Cutting a C₁₄H₁₄ anion with one hexagon into fragments: lower bounds in the Hubbard model

The neutral parent is C₁₄H₁₄, with the SMILES C=CC=C1C=CC(=CC=C)C(C=C)=C1. Its 14 carbons, numbered in that order, have one π orbital each, and the 14 bonds are 1–2–…–10, 11–12–13, 4–14, 7–11 and 11–14. The Hamiltonian is H = −t Σ hᵢⱼ + U Σ nᵢ↑nᵢ↓, where hᵢⱼ = Σσ (c†ᵢσ cⱼσ + h.c.) hops along a bond. Here t = 1 and U = 12, so energies are in units of t.

We bound E₀, the lowest energy of this finite lattice model with 15 π electrons, using interacting pieces of at most six atoms.

Bounds are rounded outwards (lower ones down, upper ones up, after a tiny safety margin that can shift even round values). Gaps and percentages come from the printed numbers.

From above, the best determinant found, with Sᶻ = 3/2, gives 8.516 and a matrix-product state of bond dimension 200 gives E₀ ≤ 6.952, with a hopping energy of −7.68. For a lower bound, put xᵢ = nᵢ − 1 and qᵢ = xᵢ²/2. Since Σxᵢ = 1, the on-site terms equal 12Σqᵢ + 6, and any multiple μ(Σxᵢ − 1) can be subtracted. If H is cut into pieces, E₀ is at least the sum of their lowest eigenvalues, each taken over all electron numbers N and spins S (Anderson's bound).

Start with the bonds. Each term is shared equally among those of the 14 pieces that contain it. Here μ = 5.4, which leaves a constant of 11.4. Like pieces share a row.

piece | how many | N, S | energy ≥
−h₁₂ + 12q₁ + 6q₂ − 5.4x₁ − 2.7x₂ | 3 | 3, 1/2 | −0.562
−h₂₃ + 6(q₂ + q₃) − 2.7(x₂ + x₃) | 3 | 3, 1/2 | −0.701
−h₃₄ + 6q₃ + 4q₄ − 2.7x₃ − 1.8x₄ | 7 | 3, 1/2 | −0.752
−h₇,₁₁ + 4(q₇ + q₁₁) − 1.8(x₇ + x₁₁) | 1 | 2, 0 | −0.829

So E₀ ≥ 11.4 − 3×0.562 − 3×0.701 − 7×0.752 − 0.829 = 1.518. The pieces' ground states disagree: ⟨q₇⟩ is 0.073 in {7, 11} but 0.262 in {7, 8} (the trial state has 0.098). Moving a little of a term to the piece where it contributes the higher energy raises the sum.

The next table tunes the shares, then adds a free-electron piece that spans the whole graph (its minimum is −Σ|one-electron levels|), and then lets overlapping pieces trade terms Sᵢ·Sⱼ, xᵢxⱼ and longer hops that cancel in the sum. Each entry has its own tuned μ. A piece that lies inside a larger one is dropped. A linking piece is a bond that those rings miss, with its neighbours if that makes at most six.

pieces | how many | atoms in each | equal | tuned | free piece | trades | gap/hopping energy | seconds
bonds | 14 | 2 | 2.178 | 2.226 | 2.336 | 2.336 | 60% | 3.1
stars (an atom and its neighbours) | 11 | 3–4 | 5.117 | 5.913 | 5.913 | 5.927 | 13% | 3.9
connected triples | 17 | 3 | 4.688 | 5.325 | 5.325 | 5.343 | 21% | 6.0
hexagons with linking pieces | 6 | 4–6 | 5.557 | 6.371 | 6.371 | 6.467 | 6.3% | 15
connected sets of four | 24 | 4 | 4.763 | 6.098 | 6.098 | 6.189 | 9.9% | 35
bonds with all their neighbours | 11 | 4–6 | 5.326 | 6.334 | 6.334 | 6.409 | 7.1% | 35

For the hexagons with linking pieces, the three steps remove 58%, 0% and 7% of the equal shares' gap.

Here is a whole certificate on the hexagons with linking pieces, with the shares from the column “tuned” rounded. Here μ = 4.34, which leaves a constant of 10.34. A piece's slack is its mean in the trial state less its bound.

piece | copies | N, S | energy ≥ | slack
−h₁₂ − 0.84h₂₃ − 0.33h₃₄ + 12q₁ + 11.13q₂ + 6.67q₃ + 1.76q₄ − 4.34x₁ − 4.05x₂ − 2.5x₃ − 0.78x₄ | 1 | 5, 1/2 | −0.596 | 0.063
−0.16h₂₃ − 0.67h₃₄ − 0.33h₄₅ − 0.49h₄,₁₄ + 0.87q₂ + 5.33q₃ + 5.9q₄ + 1.62q₅ + 2.88q₁₄ − 0.29x₂ − 1.84x₃ − 2.09x₄ − 0.58x₅ − 1.06x₁₄ | 1 | 5, 1/2 | −0.487 | 0.125
−0.67(h₄₅ + h₆₇) − 0.51h₄,₁₄ − h₅₆ − 0.47(h₇,₁₁ + h₁₁,₁₄) + 4.34q₄ + 10.38q₅ + 10.2q₆ + 4.04q₇ + 3.88q₁₁ + 5.74q₁₄ − 1.47x₄ − 3.76x₅ − 3.7x₆ − 1.33x₇ − 1.4x₁₁ − 2.06x₁₄ | 1 | 7, 1/2 | −1.088 | 0.150
−0.33h₆₇ − 0.55h₇₈ − 0.24h₇,₁₁ − 0.13h₈₉ + 1.8q₆ + 4.49q₇ + 4.58q₈ + 0.71q₉ + 0.9q₁₁ − 0.64x₆ − 1.64x₇ − 1.59x₈ − 0.22x₉ − 0.31x₁₁ | 1 | 5, 1/2 | −0.381 | 0.098
−0.45h₇₈ − 0.87h₈₉ − h₉,₁₀ + 2.41q₇ + 7.42q₈ + 11.29q₉ + 12q₁₀ − 1.06x₇ − 2.75x₈ − 4.12x₉ − 4.34x₁₀ | 1 | 5, 1/2 | −0.649 | 0.059
−0.29h₇,₁₁ − (h₁₁,₁₂ + h₁₂,₁₃) − 0.53h₁₁,₁₄ + 1.06q₇ + 7.22q₁₁ + 12(q₁₂ + q₁₃) + 3.38q₁₄ − 0.31x₇ − 2.63x₁₁ − 4.34(x₁₂ + x₁₃) − 1.22x₁₄ | 1 | 5, 1/2 | −0.778 | 0.096

So E₀ ≥ 10.34 − 0.596 − 0.487 − 1.088 − 0.381 − 0.649 − 0.778 = 6.361. The slacks add up to 0.591, which is this certificate's gap, and 25% of that lies in the piece on {4, 5, 6, 7, 11, 14}. The best entry in the table of all the cuts gives 6.467 ≤ E₀ ≤ 6.952.